A two-dimensional donor in a magnetic field, with a flux line: moment bounds

In effective atomic units H = ½(p + A)² − 1/r in the continuum plane, with A_φ = 2r + 0.25/r and no spin. Enclose E, the lowest level that goes as e^(imφ) with m = 0 and vanishes at the origin.

Bounds are rounded outwards (lower ones down, upper ones up). Gaps and percentages come from the printed numbers.

The radial potential is 0.03125/r² − 1/r + 0.5 + 2r². Without the charge, the lowest radial function is g = r^(1/4) exp(−r²), at 3. Write E = 3 − b. Then b > 0, and dropping the r² term gives b ≤ 61/18.

The true radial function ψ is positive, so μⱼ = ∫rʲgψ dr are moments of a positive measure. Testing the equation against rʲg gives (b + 2j)μⱼ₊₁ = μⱼ + ½j(j + 1/2)μⱼ₋₁. From μ₀ = 1,
  μ₁ = 1/b
  μ₂ = (μ₁ + (3/4)μ₀)/(b + 2) = (4 + 3b)/[4b(2 + b)]
  μ₃ = (μ₂ + (5/2)μ₁)/(b + 4) = (24 + 13b)/[4b(2 + b)(4 + b)]
  μ₄ = (μ₃ + (21/4)μ₂)/(b + 6) = (432 + 388b + 63b²)/[16b(2 + b)(4 + b)(6 + b)]
  μ₅ = (μ₄ + 9μ₃)/(b + 8) = (5616 + 4060b + 531b²)/[16b(2 + b)(4 + b)(6 + b)(8 + b)]
  μ₆ = (μ₅ + (55/4)μ₄)/(b + 10) = (212544 + 210720b + 51184b² + 3465b³)/[64b(2 + b)(4 + b)(6 + b)(8 + b)(10 + b)]

So every Hankel determinant of the moments is positive. Each is cleared of positive factors here, and solved within the interval left so far.
  μ₀μ₂ − μ₁²: −8 + 3b² > 0, so b ≥ 1.6329.
  μ₁μ₃ − μ₂²: 128 + 88b − 8b² − 9b³ > 0, so b ≤ 3.3300.
  3×3, from μ₀ to μ₄: 1536 − 4864b − 8384b² − 2304b³ + 1368b⁴ + 724b⁵ + 81b⁶ > 0, so b ≥ 2.1510.
  3×3, from μ₁ to μ₅: 2654208 + 4968960b + 3073280b² + 291520b³ − 463872b⁴ − 207960b⁵ − 33740b⁶ − 1917b⁷ > 0, so b ≤ 2.3416.
  4×4, from μ₀ to μ₆: 16498556928 + 40846491648b + 31655067648b² − 2131197952b³ − 17081765888b⁴ − 9610420224b⁵ − 1119485952b⁶ + 1004624896b⁷ + 535466688b⁸ + 124193856b⁹ + 15693792b¹⁰ + 1047912b¹¹ + 28917b¹² > 0, so b ≥ 2.2540.

To illustrate, take b a little off the final result. At b = 2.25, μ₁ to μ₆ are 0.444444, 0.281046, 0.222745, 0.205847, 0.215664 and 0.248658, and the matrix from μ₀ has pivots 1.00, 0.0835, 0.0122 and −0.0012. At b = 2.29, μ₁ to μ₇ are 0.4366812, 0.2766157, 0.2175387, 0.2014199, 0.2098415, 0.2424219 and 0.3033121, and the matrix from μ₁ has pivots 0.437, 0.0423, 0.00582 and −0.0077. So both are excluded.

Exact root isolation continues this, with abs(b) taken at the last upper bound:
last moment | degree in b | b ≥ | b ≤ | gap/abs(b) | seconds
μ₂ | 2 | 1.6 | 3.4 | 0.79 | <0.001
μ₃ | 3 | 1.6 | 3.4 | 0.79 | 0.001
μ₄ | 6 | 2.1 | 3.4 | 0.57 | 0.003
μ₅ | 7 | 2.15 | 2.35 | 0.088 | 0.002
μ₆ | 12 | 2.254 | 2.342 | 0.039 | 0.006
μ₇ | 14 | 2.254 | 2.275 | 0.0093 | 0.007
μ₈ | 20 | 2.2666 | 2.2744 | 0.0034 | 0.01
μ₉ | 22 | 2.2666 | 2.2686 | 8.8e-4 | 0.01
μ₁₀ | 30 | 2.26788 | 2.26855 | 3.0e-4 | 0.03
μ₁₁ | 33 | 2.26788 | 2.26806 | 7.9e-5 | 0.04
μ₁₂ | 42 | 2.267995 | 2.268052 | 2.5e-5 | 0.1
μ₁₃ | 45 | 2.267995 | 2.268010 | 6.6e-6 | 0.1
μ₁₄ | 56 | 2.2680050 | 2.2680097 | 2.1e-6 | 0.2
So 0.7319903 ≤ E ≤ 0.7319950. First-order theory gives b ≈ √2·Γ(3/4)/Γ(5/4) ≈ 1.912, which understates the binding by 16%.